Euler–Rayleigh sums for a finite-range well in five dimensions

(a) A particle in five dimensions has H = p² − λv, with ħ = 1, v = 4 − r² for r < 1 and v = 0 beyond. Enclose the coupling λ₁ above which it has a negative level. Also bound the next such coupling λ₂ with the same symmetry.
(b) Enclose the coupling λ₁ above which it has a negative level with angular momentum ℓ = 1. The rest is as in (a).

Bounds are rounded outwards (lower ones down, upper ones up). Gaps and percentages come from the rounded numbers as printed.

(a) The lowest state f is radial. Here ∇²f = f″ + 4f′/r, with weight r⁴. At zero energy f ∝ 1/r³ outside, so f′(1) = −3f(1). The regular solution of −∇²f = λvf is Σ(−λ)ᵏfₖ, with f₀ = 1, and each rⁿ in vfₖ puts rⁿ⁺²/((n + 2)(n + 5)) into fₖ₊₁. With cₖ = fₖ(1) + fₖ′(1)/3, Σ(−λ)ᵏcₖ is entire of order ½ and equals Π(1 − λ/λⱼ). Newton's identities give sₖ = Σλⱼ⁻ᵏ, and sₖ^(−1/k) < λ₁ < sₖ₋₁/sₖ.

Order 1:
  f₁ = 2r²/5 − r⁴/28
  c₁ = 2/3 − 1/12 = 7/12
  s₁ = c₁ = 7/12
so λ₁ ≥ 1.71.

Order 2:
  f₂ = 2r⁴/35 − 19r⁶/1890 + r⁸/2464
  c₂ = 2/15 − 19/630 + 1/672 = 211/2016
  s₂ = c₁s₁ − 2c₂ = 49/144 − 211/1008 = 11/84
so λ₁ ≥ 2.76 and λ₁ ≤ 4.46.

Order 3:
  f₃ = 4r⁶/945 − 23r⁸/20790 + 971r¹⁰/10810800 − r¹²/443520
  c₃ = 4/315 − 23/5670 + 971/2494800 − 1/88704 = 180023/19958400
  s₃ = c₁s₂ − c₂s₁ + 3c₃ = 11/144 − 211/3456 + 180023/6652800 = 1469/34650
so λ₁ ≥ 2.867 and λ₁ ≤ 3.089.

So 2.867 ≤ λ₁ ≤ 3.089, a gap of 7.7% of λ₁ itself. Numerically (uncertified) λ₁ ≈ 2.8871. On the same scale the lower bounds 1.710, 2.760 and 2.867 miss it by 41%, 4.4% and 0.70%, and the upper bounds 4.460 and 3.089 by 54% and 7.0%.

Removing the first term from s₂, which works best, gives λ₂ ≥ (11/84 − 1/3.089²)^(−1/2) ≥ 6.1, against about 11.0 (uncertified).

(b) Writing ψ = rYf(r), with Y a spherical harmonic, makes f a radial function in 7 dimensions, with ∇²f = f″ + 6f′/r and weight r⁶. At zero energy f ∝ 1/r⁵ outside, so f′(1) = −5f(1). The regular solution of −∇²f = λvf is Σ(−λ)ᵏfₖ, with f₀ = 1, and each rⁿ in vfₖ puts rⁿ⁺²/((n + 2)(n + 7)) into fₖ₊₁. With cₖ = fₖ(1) + fₖ′(1)/5, Σ(−λ)ᵏcₖ is entire of order ½ and equals Π(1 − λ/λⱼ).

Order 1:
  f₁ = 2r²/7 − r⁴/36
  c₁ = 2/5 − 1/20 = 7/20
  s₁ = c₁ = 7/20
so λ₁ ≥ 2.85.

Order 2:
  f₂ = 2r⁴/63 − 25r⁶/4158 + r⁸/3744
  c₂ = 2/35 − 5/378 + 1/1440 = 1349/30240
  s₂ = c₁s₁ − 2c₂ = 49/400 − 1349/15120 = 629/18900
so λ₁ ≥ 5.48 and λ₁ ≤ 10.52.

Order 3:
  f₃ = 4r⁶/2079 − 29r⁸/54054 + 1531r¹⁰/32432400 − r¹²/763776
  c₃ = 4/945 − 29/20790 + 1531/10810800 − 1/224640 = 257303/86486400
  s₃ = c₁s₂ − c₂s₁ + 3c₃ = 629/54000 − 1349/86400 + 257303/28828800 = 11171/2252250
so λ₁ ≥ 5.86 and λ₁ ≤ 6.71.

So 5.86 ≤ λ₁ ≤ 6.71, a gap of 14% of λ₁ itself. Numerically (uncertified) λ₁ ≈ 5.966. On the same scale the lower bounds 2.85, 5.48 and 5.86 miss it by 52%, 8.1% and 1.8%, and the upper bounds 10.52 and 6.71 by 76% and 12%.

Removing the first term from s₂, which works best, gives λ₂ ≥ (629/18900 − 1/6.71²)^(−1/2) ≥ 9.5, against about 16.8 (uncertified).